A Delsarte–Yudin test of the axes through the 2-element subsets of 7 objects as a ground state of −r on ℝP⁵

N = 21 undirected axes in ℝ⁶ act as classical particles. Two at an angle θ have the distance r = sin θ. The energy E sums −r over all 210 pairs, and E₀ is its minimum. The candidate is the axes through the vectors in ℝ⁷ with 2 entries 5 and 5 entries −2, normalized, in the hyperplane of zero sum.

Bounds are rounded outwards (lower ones down, upper ones up). Unlike other decimals, differences from a bound (also as percentages) use its printed value.

Each has squared length 70. Moving j of the positive entries, in C(2, j) C(5, j) ways, lowers the dot product by 49j, so the inner product of the unit vectors is 1 − (7/10)j. For axes these inner products are squared.

With t = cos²θ, a pair has f(t) = −(1 − t)^(1/2). The zonal polynomials of ℝP⁵ are P₁ = (6t − 1)/5, P₂ = (80t² − 48t + 3)/35, P₃ = (112t³ − 120t² + 30t − 1)/21, … Decimals are calculated from unrounded values, and then rounded.
t | partners n | f | P₁ | P₂ | P₃
9/100 | 10 | −0.9539392 | −23/250 | −12/625 | 7229/187500
4/25 | 10 | −0.9165151 | −1/125 | −47/625 | 883/15625
So E/N = ½ Σ n f = −9.352272. The candidate's structure factors S_k = 1 + Σ n P_k are S₁ = 0, S₂ = 7/125, S₃ = 1463/750, so it's a 1-design. Any configuration's S_k are sums of squares, and for h = Σ c_k P_k,
2E/N = 21c₀ − h(1) + Σ n (f − h) + Σ_(k≥1) c_k S_k.
A bound needs h ≤ f and c₁, c₂, … ≥ 0.

Interpolating f at its own 9/100, 9/100, 4/25, 4/25 gives Newton coefficients −0.9539392, 0.5241424, 0.1498149, 0.08739133, and h = −0.9063744 + 0.5043611 P₁ + 0.09350925 P₂ + 0.01638587 P₃. It proves E₀/N ≥ −9.37088, and misses the candidate by (c₂S₂ + c₃S₃)/2 ≈ 0.0186.

With S₁ = 0 the 20 partners have the mean t = 1/8, so Jensen's inequality suggests a tangent there. At t = 1/8, f = −0.9354143 and f′ = 0.5345225, so the tangent is h = −0.9131426 + 0.4454354 P₁. The slack f − h = (t − 1/8)² f⁽²⁾(ξ)/2 is nonnegative, like every derivative of f. Hence E₀/N ≥ (21c₀ − h(1))/2 ≈ (21 × (−0.9131426) − (−0.4677072))/2, and
−9.35415 ≤ E₀/N ≤ −9.35227.

These bounds differ by 0.00188, which is 0.63% of the 0.298 saved over random positions. Of the slack, 49.0% comes from t = 9/100 and 51.0% from t = 4/25. The best of 100 numerical descents has the candidate's energy, to 0.01% of the gap, so its optimality is left open here.